Bazley's bounds for two electrons on a sphere

Two electrons on the surface of a sphere in ℝ³ have H = −½(∇₁² + ∇₂²) + V, with V = 5/r along the chord r, for unit radius. For a radius of 5 bohr the energy is E/25 hartree. E is the lowest level of symmetry ¹Fᵉ, whose states are functions of r times (ζ₁z₂ − ζ₂z₁)(ζ₁² − ζ₂²), with ζ = x + iy.

Bounds are rounded outwards (lower ones down, upper ones up). Gaps come from the printed numbers.

Write the state as f(r) times the free state with orbital momenta 1 and 3. On f, H = 7 + K + V, and means ⟨…⟩ have the weight r⁵(4 − r²)² on [0, 2]. Here Krᵏ = ¼k(k + 10) rᵏ − k(k + 4) rᵏ⁻², so Kr² = −12 + 6r² and Kr⁴ = −32r² + 14r⁴. ⟨Krᵏ⟩ = 0 and ⟨r⟩ = 320/231 give ⟨r⁻¹⟩ = 16/21, ⟨r²⟩ = 2, ⟨r³⟩ = 1280/429, ⟨r⁴⟩ = 32/7, ⟨r⁵⟩ = 1024/143, ⟨r⁶⟩ = 80/7, ⟨r⁷⟩ = 4096/221, ⟨r⁸⟩ = 640/21 and ⟨r⁹⟩ = 16384/323.

K has eigenfunctions f₀ = 1, f₁ = 1 − (1/2)r² and f₂ = 1 − (7/6)r² + (7/24)r⁴, at 0, 6 and 14, and ⟨f₁²⟩ = ⟨1 − r² + (1/4)r⁴⟩ = 1 − 2 + 8/7 = 1/7 and ⟨f₂²⟩ = ⟨1 − (7/3)r² + (35/18)r⁴ − (49/72)r⁶ + (49/576)r⁸⟩ = 1 − 14/3 + 80/9 − 70/9 + 70/27 = 1/27. If P projects on the first n, Schwarz's inequality gives Bazley's V ≥ P(PV⁻¹P)⁻¹P. K plus this smaller operator is an n × n matrix with all other levels untouched, so its levels are lower bounds. V⁻¹ = r/5 needs
⟨f₀|r|f₀⟩ = ⟨r⟩ = 320/231
⟨f₀|r|f₁⟩ = ⟨r − (1/2)r³⟩ = 320/231 − 640/429 = −320/3003
⟨f₁|r|f₁⟩ = ⟨r − r³ + (1/4)r⁵⟩ = 320/231 − 1280/429 + 256/143 = 192/1001
⟨f₀|r|f₂⟩ = ⟨r − (7/6)r³ + (7/24)r⁵⟩ = 320/231 − 4480/1287 + 896/429 = −64/9009
⟨f₁|r|f₂⟩ = ⟨r − (5/3)r³ + (7/8)r⁵ − (7/48)r⁷⟩ = 320/231 − 6400/1287 + 896/143 − 1792/663 = −3776/153153
⟨f₂|r|f₂⟩ = ⟨r − (7/3)r³ + (35/18)r⁵ − (49/72)r⁷ + (49/576)r⁹⟩ = 320/231 − 8960/1287 + 17920/1287 − 25088/1989 + 12544/2907 = 142400/2909907.
Normalized, V⁻¹ ≈ [[0.2771, −0.05639, −0.007383], [−0.05639, 0.2685, −0.06779], [−0.007383, −0.06779, 0.2643]], which is inverted before rounding.
n = 1 gives the level 5/(320/231) ≈ 3.609 < 6, so E − 7 ≥ 3.609.
For n = 2, inverting and adding K gives [[3.7705, 0.7917], [0.7917, 9.8902]], with lowest eigenvalue 6.83035 − √(3.05985² + 0.7917²) ≈ 3.670 < 14, so E − 7 ≥ 3.669.
For n = 3, inverting and adding K gives [[3.7976, 0.8813, 0.3322], [0.8813, 10.1863, 1.0986], [0.3322, 1.0986, 18.0753]], with lowest eigenvalue 3.676 < 24, so E − 7 ≥ 3.675.

From above, ⟨1/r − (1/2)r⟩ = 16/21 − 160/231 = 16/231 and ⟨1/r − r + (1/4)r³⟩ = 16/21 − 320/231 + 320/429 = 368/3003 give the Ritz matrix [[3.8095, 0.9163], [0.9163, 10.2890]], with lowest eigenvalue 7.04925 − √(3.23975² + 0.9163²) ≈ 3.682. Here are the bounds on E − 7, with gaps relative to V's shift of this level, about 3.68.
n | lower | upper | gap
1 | 3.609 | 3.810 | 5.5%
2 | 3.669 | 3.683 | 0.38%
4 | 3.6773 | 3.6785 | 0.033%
8 | 3.678183 | 3.678250 | 0.0018%
16 | 3.6782400 | 3.6782433 | 9.0×10⁻⁵%
32 | 3.67824296 | 3.67824310 | 3.8×10⁻⁶%
Even functions miss the cusp f′(0)/f(0) = 1. Inner projections and Rayleigh–Ritz on 4 powers of r, odd ones included (10 ms), give 3.678243075 ≤ E − 7 ≤ 3.678243094. Altogether 10.678243075 ≤ E ≤ 10.678243094.